Order of two Bloch levels at M in a simple cubic lattice with space group Pn3̄m

A particle in the infinite continuum has H = −∇² + V, with

V = 0.4 C₁ − 0.6 C₂
C₁ = cos(x + y) − cos(x − y) + cyclic
C₂ = sin 2x sin 2y cos z + cyclic

Lengths are in units of a/2π and energies of (2πħ/a)²/2m, for a cube of side a. Reciprocal vectors G = (h, j, l) have integer entries, and |G|² = h² + j² + l².

At Bloch vector k = (1/2, 1/2, 0), sector A is even under (x, y, z) → (−y + π, −x + π, z) and (y, x, z), and odd under (−x, −y, −z). Sector B is odd under (−y + π, −x + π, z), (x + π, y + π, −z) and (y + π, x + π, −z). Bound their lowest levels, E_A and E_B, and Δ = E_B − E_A. “+ cyclic” adds the two images, under x → y → z → x, of all the terms before it in its sum.

Bounds are rounded outwards (lower ones down, upper ones up), and each term in a sum's upper bound is rounded up. Percentages, and bounds on Δ for this V, come from the printed numbers.

Term by term V ≥ −(0.4×6 + 0.6×3) = −4.2, and subdividing the cell proves V ≥ v = −2.54.

Sector A has symmetrized waves of kinetic energy 0.5, 1.5, 1.5, …, of which twelve are needed.

function | kinetic energy t | mean square
f₁ = sin(x/2 + y/2) | 0.5 | 1/2
f₂ = cos(x/2 − y/2) sin z | 1.5 | 1/4
f₃ = sin(3x/2 − y/2) − sin(x/2 − 3y/2) | 2.5 | 1
f₄ = cos(3x/2 + y/2) sin z + cos(x/2 + 3y/2) sin z | 3.5 | 1/2
f₅ = sin(3x/2 + 3y/2) | 4.5 | 1/2
f₆ = sin(3x/2 + 3y/2) cos z | 5.5 | 1/4
f₇ = cos(3x/2 + y/2) sin 2z + cos(x/2 + 3y/2) sin 2z | 6.5 | 1/2
f₈ = cos(3x/2 − 3y/2) sin 2z | 8.5 | 1/4
f₉ = sin(5x/2 − 3y/2) cos z − sin(3x/2 − 5y/2) cos z | 9.5 | 1/2
f₁₀ = cos(5x/2 − y/2) sin 2z + cos(x/2 − 5y/2) sin 2z | 10.5 | 1/2
f₁₁ = cos(5x/2 + 3y/2) sin 2z + cos(3x/2 + 5y/2) sin 2z | 12.5 | 1/2
f₁₂ = sin(5x/2 + 5y/2) cos z | 13.5 | 1/4

C₁f₁ = −(1/2) f₁ − 2 f₂ − (1/2) f₃ + f₄ + (1/2) f₅
C₂f₁ = (1/4) f₆ + (1/4) f₇ + (1/2) f₈ + (1/4) f₉ − (1/4) f₁₀ − (1/4) f₁₁ − (1/4) f₁₂
Vf₁ = −0.2 f₁ − 0.8 f₂ − 0.2 f₃ + 0.4 f₄ + 0.2 f₅ − 0.15 f₆ − 0.15 f₇ − 0.3 f₈ − 0.15 f₉ + 0.15 f₁₀ + 0.15 f₁₁ + 0.15 f₁₂

So f₁ has energy θ = 0.5 − 0.2 = 0.3, and squared couplings (after normalization) w₂ = 0.8²/2 = 0.32, w₃ = 0.2²×2 = 0.08, w₄ = 0.4² = 0.16, w₅ = 0.2² = 0.04, w₆ = 0.15²/2 = 0.01125, w₇ = 0.15² = 0.0225, w₈ = 0.3²/2 = 0.045, w₉ = 0.15² = 0.0225, w₁₀ = 0.15² = 0.0225, w₁₁ = 0.15² = 0.0225 and w₁₂ = 0.15²/2 = 0.01125. W = V − v is nonnegative with mean 2.34 in f₁, so Cauchy–Schwarz gives W ≥ |Wf₁⟩⟨Wf₁|/⟨f₁, Wf₁⟩ (Aronszajn). This rank-one term lifts the lowest level of −∇² + v from −2.04 to at least E, for any E between that and the next level, −1.04, at which Σ w/(t + v − E) ≤ 2.34²/(E + 2.04) − 2.34. At E = −1.14 the left side is 0.32/0.1 + 0.08/1.1 + 0.16/2.1 + 0.04/3.1 + 0.01125/4.1 + 0.0225/5.1 + 0.045/7.1 + 0.0225/8.1 + 0.0225/9.1 + 0.0225/11.1 + 0.01125/12.1 ≤ 3.200 + 0.073 + 0.077 + 0.013 + 0.003 + 0.005 + 0.007 + 0.003 + 0.003 + 0.003 + 0.001 = 3.388 and the right is at least 3.744, so E_A ≥ −1.14. V averages −0.2 in f₂, so f₁ + u f₂ has energy (0.3 − 0.8 u + 0.65 u²)/(1 + 0.5 u²), and u = 0.64 gives E_A ≤ 0.05.

Sector B starts at t = 0.5, 1.5, 2.5, …, of which ten are needed.

function | t | mean square
g₁ = cos(x/2 + y/2) | 0.5 | 1/2
g₂ = cos(3x/2 − y/2) + cos(x/2 − 3y/2) | 2.5 | 1
g₃ = sin(3x/2 + y/2) sin z + sin(x/2 + 3y/2) sin z | 3.5 | 1/2
g₄ = cos(3x/2 + 3y/2) | 4.5 | 1/2
g₅ = cos(3x/2 + 3y/2) cos z | 5.5 | 1/4
g₆ = sin(3x/2 + y/2) sin 2z + sin(x/2 + 3y/2) sin 2z | 6.5 | 1/2
g₇ = cos(5x/2 − 3y/2) cos z + cos(3x/2 − 5y/2) cos z | 9.5 | 1/2
g₈ = sin(5x/2 − y/2) sin 2z − sin(x/2 − 5y/2) sin 2z | 10.5 | 1/2
g₉ = sin(5x/2 + 3y/2) sin 2z + sin(3x/2 + 5y/2) sin 2z | 12.5 | 1/2
g₁₀ = cos(5x/2 + 5y/2) cos z | 13.5 | 1/4

C₁g₁ = (1/2) g₁ − (1/2) g₂ − g₃ + (1/2) g₄
C₂g₁ = −(1/4) g₅ + (1/4) g₆ + (1/4) g₇ + (1/4) g₈ + (1/4) g₉ − (1/4) g₁₀
Vg₁ = 0.2 g₁ − 0.2 g₂ − 0.4 g₃ + 0.2 g₄ + 0.15 g₅ − 0.15 g₆ − 0.15 g₇ − 0.15 g₈ − 0.15 g₉ + 0.15 g₁₀

Here θ = 0.5 + 0.2 = 0.7, and w₂ = 0.2²×2 = 0.08, w₃ = 0.4² = 0.16, w₄ = 0.2² = 0.04, w₅ = 0.15²/2 = 0.01125, w₆ = 0.15² = 0.0225, w₇ = 0.15² = 0.0225, w₈ = 0.15² = 0.0225, w₉ = 0.15² = 0.0225 and w₁₀ = 0.15²/2 = 0.01125. Now W has mean 2.74, and E = −1.05 lies between −2.04 and −1.04. The sum is 0.08/1.01 + 0.16/2.01 + 0.04/3.01 + 0.01125/4.01 + 0.0225/5.01 + 0.0225/8.01 + 0.0225/9.01 + 0.0225/11.01 + 0.01125/12.01 ≤ 0.080 + 0.080 + 0.014 + 0.003 + 0.005 + 0.003 + 0.003 + 0.003 + 0.001 = 0.192, against 2.74²/0.99 − 2.74 ≥ 4.843, so E_B ≥ −1.05. V averages −0.2 in g₃, so g₁ + u g₃ has energy (0.7 − 0.8 u + 3.3 u²)/(1 + u²), and u = 0.15 gives E_B ≤ 0.64.

So far −1.1 ≤ Δ ≤ 1.78, which leaves the order open. Now let P project on a sector's n functions of least kinetic energy, listed above or not. Ritz's upper bound ignores the rest. Schur's lower bound keeps the couplings to them, but lowers V to −2.54 among them. Aronszajn's lowers W = V + 2.54 ≥ 0 to WP(PWP)⁻¹PW, and also bounds the second level, which Temple's inequality needs.

sector | n | Ritz (upper) | Schur | Aronszajn | Temple | (upper − best lower)/splitting | time
A | 1 | 0.30 | −1.27 | −1.14 | no bound | 199% | 4 ms
A | 3 | 0.05 | −0.56 | −0.45 | −3.32 | 69% | 3 ms
A | 9 | −0.138 | −0.195 | −0.190 | −0.383 | 7.2% | 3 ms
A | 23 | −0.1699 | −0.1801 | −0.1798 | −0.2509 | 1.4% | 7 ms
A | 55 | −0.17818 | −0.17840 | −0.17839 | −0.18133 | 0.029% | 14 ms
A | 124 | −0.1783723 | −0.1783742 | −0.1783742 | −0.1784222 | 0.00026% | 38 ms
B | 1 | 0.70 | −1.05 | −1.05 | no bound | 242% | 3 ms
B | 3 | 0.67 | 0.30 | 0.34 | −0.95 | 46% | 3 ms
B | 7 | 0.572 | 0.533 | 0.535 | 0.383 | 5.1% | 4 ms
B | 18 | 0.5532 | 0.5430 | 0.5432 | 0.4705 | 1.4% | 6 ms
B | 41 | 0.54543 | 0.54513 | 0.54513 | 0.54050 | 0.041% | 9 ms
B | 92 | 0.5451639 | 0.5451611 | 0.5451611 | 0.5450842 | 0.00039% | 22 ms

Hence 0.7235334 ≤ Δ ≤ 0.7235381, and A is lower. Among all the levels at this k (uncertified), E_A is shared by bands 1 and 2 and E_B is shared by bands 3 and 4.

First-order perturbation theory gives Δ = 0.4. Second order gives 0.3 − 0.32/1 − 0.08/2 − 0.16/3 − 0.04/4 − 0.01125/5 − 0.0225/6 − 0.045/8 − 0.0225/9 − 0.0225/10 − 0.0225/12 − 0.01125/13 ≈ −0.1424 for A, which is provably too high, by about 5.0% of |Δ|. For B it gives 0.7 − 0.08/2 − 0.16/3 − 0.04/4 − 0.01125/5 − 0.0225/6 − 0.0225/9 − 0.0225/10 − 0.0225/12 − 0.01125/13 ≈ 0.5832, which is provably too high, by about 5.3% of |Δ|.

By Hellmann–Feynman, ⟨C⟩ is a level's slope in that term's amplitude. The means in the converged states are uncertified, and the last column is proved.

term | mean in f₁ | in state A | in g₁ | in state B | Δ without the term
C₁ | −1/2 | −2.62 | 1/2 | −0.28 | [0.00567, 0.00568]
C₂ | 0 | 0.09 | 0 | 0.08 | [0.720, 0.721]